Symmetry sectors of the t–J model on a square

The bonds ⟨ij⟩ are 1–2, 1–4, 2–3, 3–4. N electrons, at most one to a site, hop with amplitude −t and interact by Σ J(Sᵢ·Sⱼ − nᵢnⱼ/4). Enclose the lowest eigenvalue E₀, and find its symmetry, for
  (a) N = 3; t = 1; J = 6
  (b) N = 3; t = 3; J = 2
  (c) N = 3; t = 1; J = 2
  (d) N = 3; t = 1; J = 4

The distance from E₀ to the levels of any other sector is rounded down.

(a) Label an empty site 0, and order the creation operators by site, ↑ before ↓. A symmetry relabels them, and reordering gives a sign. Take Sᶻ = 1/2, which every multiplet has. Split the 12 states by their signs under the site swap (1 2)(3 4) and the site swap (1 3)(2 4). In a sector, the amplitudes of a few configurations fix the rest, and each row below gives Hψ at one of them.

Sector (+ +), on ↑↑↓0, ↑↓↑0, ↑↓0↑: [[−2, 4, 0], [4, −6, −4], [0, −4, −2]]. Its characteristic polynomial is x³ + 10x² − 4x − 40 = (x − 2)(x + 2)(x + 10). The lowest root is −10.

Sector (+ −), on ↑↑↓0, ↑↓↑0, ↑↓0↑: [[−2, 2, 0], [2, −6, −4], [0, −4, −4]]. Its polynomial is x³ + 12x² + 24x = x(x² + 12x + 24). The lowest root is −6 − 2√3 ≈ −9.4641.

Sector (− +), on ↑↑↓0, ↑↓↑0, ↑↓0↑: [[−4, 2, 0], [2, −6, 2], [0, 2, −4]]. Its polynomial is x³ + 14x² + 56x + 64 = (x + 2)(x + 4)(x + 8). The lowest root is −8.

Sector (− −), on ↑↑↓0, ↑↓↑0, ↑↓0↑: [[−4, 4, 0], [4, −6, 2], [0, 2, −2]]. Its polynomial is that of (+ −).

So E₀ = −10, in sector (+ +). Every level of the other sectors is at least 0.53 higher.

(b) Split the 12 states by their signs under the site swap (1 2)(3 4) and the site swap (1 3)(2 4).

Sector (+ +), on ↑↑↓0, ↑↓↑0, ↑↓0↑: [[2, 4, 0], [4, −2, −4], [0, −4, 2]]. Its polynomial is x³ − 2x² − 36x + 72 = (x − 6)(x − 2)(x + 6). The lowest root is −6.

Sector (+ −), on ↑↑↓0, ↑↓↑0, ↑↓0↑: [[2, −2, 0], [−2, −2, −4], [0, −4, −4]]. Its polynomial is x³ + 4x² − 24x = x(x² + 4x − 24). The lowest root is −2 − 2√7 ≈ −7.2915.

Sector (− +), on ↑↑↓0, ↑↓↑0, ↑↓0↑: [[−4, −2, 0], [−2, −2, −2], [0, −2, −4]]. Each diagonal entry, less the sizes of the rest of its row, gives the start of a Gershgorin disc: −6, −6, −6. So no level is below −6.

Sector (− −), on ↑↑↓0, ↑↓↑0, ↑↓0↑: [[−4, 4, 0], [4, −2, −2], [0, −2, 2]]. Its polynomial is that of (+ −).

So E₀ = −2 − 2√7 ≈ −7.2915, in sectors (+ −) and (− −). Every level of the other sectors is at least 1.29 higher. A bound from the fully symmetric sector alone would have been false.

(c) Split the 12 states by their signs under the site swap (1 2)(3 4) and the site swap (1 3)(2 4).

Sector (+ +), on ↑↑↓0, ↑↓↑0, ↑↓0↑: [[0, 2, 0], [2, −2, −2], [0, −2, 0]]. Its polynomial is x³ + 2x² − 8x = x(x − 2)(x + 4). The lowest root is −4.

Sector (+ −), on ↑↑↓0, ↑↓↑0, ↑↓0↑: [[0, 0, 0], [0, −2, −2], [0, −2, −2]]. Its polynomial is x³ + 4x² = x²(x + 4). The lowest root is −4.

Sector (− +), on ↑↑↓0, ↑↓↑0, ↑↓0↑: [[−2, 0, 0], [0, −2, 0], [0, 0, −2]]. Gershgorin's discs start at −2, −2, −2. So no level is below −2.

Sector (− −), on ↑↑↓0, ↑↓↑0, ↑↓0↑: [[−2, 2, 0], [2, −2, 0], [0, 0, 0]]. Its polynomial is that of (+ −).

So E₀ = −4, in sectors (+ +), (+ −) and (− −). Every level of the other sector is at least 2.00 higher.

(d) Split the 12 states by their signs under the site swap (1 2)(3 4) and the site swap (1 3)(2 4).

Sector (+ +), on ↑↑↓0, ↑↓↑0, ↑↓0↑: [[−1, 3, 0], [3, −4, −3], [0, −3, −1]]. Its polynomial is x³ + 6x² − 9x − 14 = (x − 2)(x + 1)(x + 7). The lowest root is −7.

Sector (+ −), on ↑↑↓0, ↑↓↑0, ↑↓0↑: [[−1, 1, 0], [1, −4, −3], [0, −3, −3]]. Its polynomial is x³ + 8x² + 9x = x(x² + 8x + 9). The lowest root is −4 − √7 ≈ −6.6458.

Sector (− +), on ↑↑↓0, ↑↓↑0, ↑↓0↑: [[−3, 1, 0], [1, −4, 1], [0, 1, −3]]. Gershgorin's discs start at −4, −6, −4. So no level is below −6.

Sector (− −), on ↑↑↓0, ↑↓↑0, ↑↓0↑: [[−3, 3, 0], [3, −4, 1], [0, 1, −1]]. Its polynomial is that of (+ −).

So E₀ = −7, in sector (+ +). Every level of the other sectors is at least 0.35 higher.